Sobolev-type inequalities for a Coulomb-plus-quadratic potential in four dimensions

(a) A particle in four dimensions has H = −∇² + V with V = 2r² − 16/r (ħ²/2m = 1). E₀ is its lowest energy with angular momentum ℓ = 1. Bound E₀ from below by integrals over the classically allowed region.
(b) As in (a), with ℓ = 3.

Bounds are rounded outwards (lower ones down, upper ones up), and integrals are rounded up. Gaps and percentages come from the rounded numbers as printed.

(a) Writing ψ = rYf(r), with Y a spherical harmonic, makes f a radial function in 6 dimensions, with ∇²f = f″ + 5f′/r and weight r⁵.

On the line, a well −v binds with energy at most κ², where κ^(2p − 1) = Cₚ∫vᵖ, C₁ = 1/2, C₂ = 3/16 and C₃ = 5/36 (Keller's sharp form of Sobolev's inequality). In the variable ln r, H ≥ μ says that the well r²(μ − V) binds with κ ≤ 2. V increases, so for μ = V(R) it is enough that Cₚ∫r^(2p − 1)(μ − V)ᵖ dr over (0, R) is at most 2^(2p − 1).

With r = Rs, μ − V = a(1 − s²) + b(1/s − 1), where a = 2R² and b = 16/R. Let Iₚ = ∫r^(2p − 1)(μ − V)ᵖ over (0, R).

I₁ = R²(a/4 + b/2) = R⁴/2 + 8R. At R = 0.49, with each term rounded up, that is at most 0.029 + 3.92 = 3.949, within the allowed 4, so E₀ ≥ 2·0.49² − 16/0.49 > −32.173.

I₂ = R⁴(a²/24 + ab/10 + b²/12) = R⁸/6 + 16R⁵/5 + 64R²/3. At R = 1.23, with each term rounded up, that is at most 0.88 + 9.01 + 32.28 = 42.17, within the allowed 128/3, so E₀ ≥ 2·1.23² − 16/1.23 > −9.983.

I₃ = R⁶(a³/120 + 11a²b/420 + 9ab²/280 + b³/60) = R¹²/15 + 176R⁹/105 + 576R⁶/35 + 1024R³/15. At R = 1.27, with each term rounded up, that is at most 1.2 + 14.5 + 69.1 + 139.9 = 224.7, within the allowed 1152/5, so E₀ ≥ 2·1.27² − 16/1.27 > −9.373.

Upper bound. The mean energy of any trial state is at least E₀. The state f = e^(−ar) has ⟨rⁿ⁺¹⟩/⟨rⁿ⟩ = (n + 6)/(2a), and kinetic energy a². So ⟨H⟩ = a² + 21/a² − 32a/5, which has a minimum near a = 3.64, and a = 7/2 gives E₀ ≤ 49/4 + 12/7 − 112/5 = −1181/140 < −8.435.

A more flexible state does better. Take f = (1 + 3r)φ with φ = e^(−9r/2), so that f′/φ = −27r/2 − 3/2. Averaging over the normalized φ², ⟨rⁿ⁺¹⟩/⟨rⁿ⟩ = (n + 6)/9, so ⟨1/r⟩ = 9/5, ⟨r⟩ = 2/3, ⟨r²⟩ = 14/27, ⟨r³⟩ = 112/243 and ⟨r⁴⟩ = 112/243. Then
  norm = ⟨9r² + 6r + 1⟩ = 14/3 + 4 + 1 = 29/3
  kinetic = ⟨729r²/4 + 81r/2 + 9/4⟩ = 189/2 + 27 + 9/4 = 495/4
  potential = ⟨18r⁴ + 12r³ + 2r² − 144r − 96 − 16/r⟩ = 224/27 + 448/81 + 28/27 − 96 − 96 − 144/5 = −83404/405
and E₀ ≤ (495/4 − 83404/405)/(29/3) < −8.501.

So −9.373 ≤ E₀ ≤ −8.501, a gap of 6.7% of the kinetic energy (13.1). Numerically (uncertified) E₀ ≈ −8.5170. On the same scale the lower bounds −32.173, −9.983 and −9.373 miss it by 181%, 11% and 6.5%, and the upper bounds −8.435 and −8.501 by 0.63% and 0.12%.

(b) Writing ψ = r³Yf(r), with Y a spherical harmonic, makes f a radial function in 10 dimensions, with ∇²f = f″ + 9f′/r and weight r⁹.

In the variable ln r, H ≥ μ says that the well r²(μ − V) binds with κ ≤ 4. V increases, so for μ = V(R) it is enough that Cₚ∫r^(2p − 1)(μ − V)ᵖ dr over (0, R) is at most 4^(2p − 1).

With r = Rs, μ − V = a(1 − s²) + b(1/s − 1), where a = 2R² and b = 16/R.

I₁ = R²(a/4 + b/2) = R⁴/2 + 8R. At R = 0.9, with each term rounded up, that is at most 0.329 + 7.2 = 7.529, within the allowed 8, so E₀ ≥ 2·0.9² − 16/0.9 = −7271/450 > −16.16.

I₂ = R⁴(a²/24 + ab/10 + b²/12) = R⁸/6 + 16R⁵/5 + 64R²/3. At R = 2.17, with each term rounded up, that is at most 82 + 154 + 100.5 = 336.5, within the allowed 1024/3, so E₀ ≥ 2·2.17² − 16/2.17 > 2.04.

I₃ = R⁶(a³/120 + 11a²b/420 + 9ab²/280 + b³/60) = R¹²/15 + 176R⁹/105 + 576R⁶/35 + 1024R³/15. At R = 2.28, with each term rounded up, that is at most 1316 + 2791 + 2312 + 810 = 7229, within the allowed 36864/5, so E₀ ≥ 2·2.28² − 16/2.28 > 3.37.

Upper bound. The state f = e^(−a²r²/2) has ⟨rⁿ⁺²⟩/⟨rⁿ⟩ = (n + 10)/(2a²) and ⟨r⟩ = 315√π/(256a), and kinetic energy 5a². So ⟨H⟩ = 5a² + 10/a² − 35√π·a/8, which has a minimum near a = 1.44, and a = 3/2 gives E₀ ≤ 45/4 + 40/9 − 105√π/16 < 4.07.

So 3.37 ≤ E₀ ≤ 4.07, a gap of 6.7% of the kinetic energy (10.5). Numerically (uncertified) E₀ ≈ 3.910. On the same scale the lower bounds −16.16, 2.04 and 3.37 miss it by 191%, 18% and 5.1%, and the upper by 1.5%.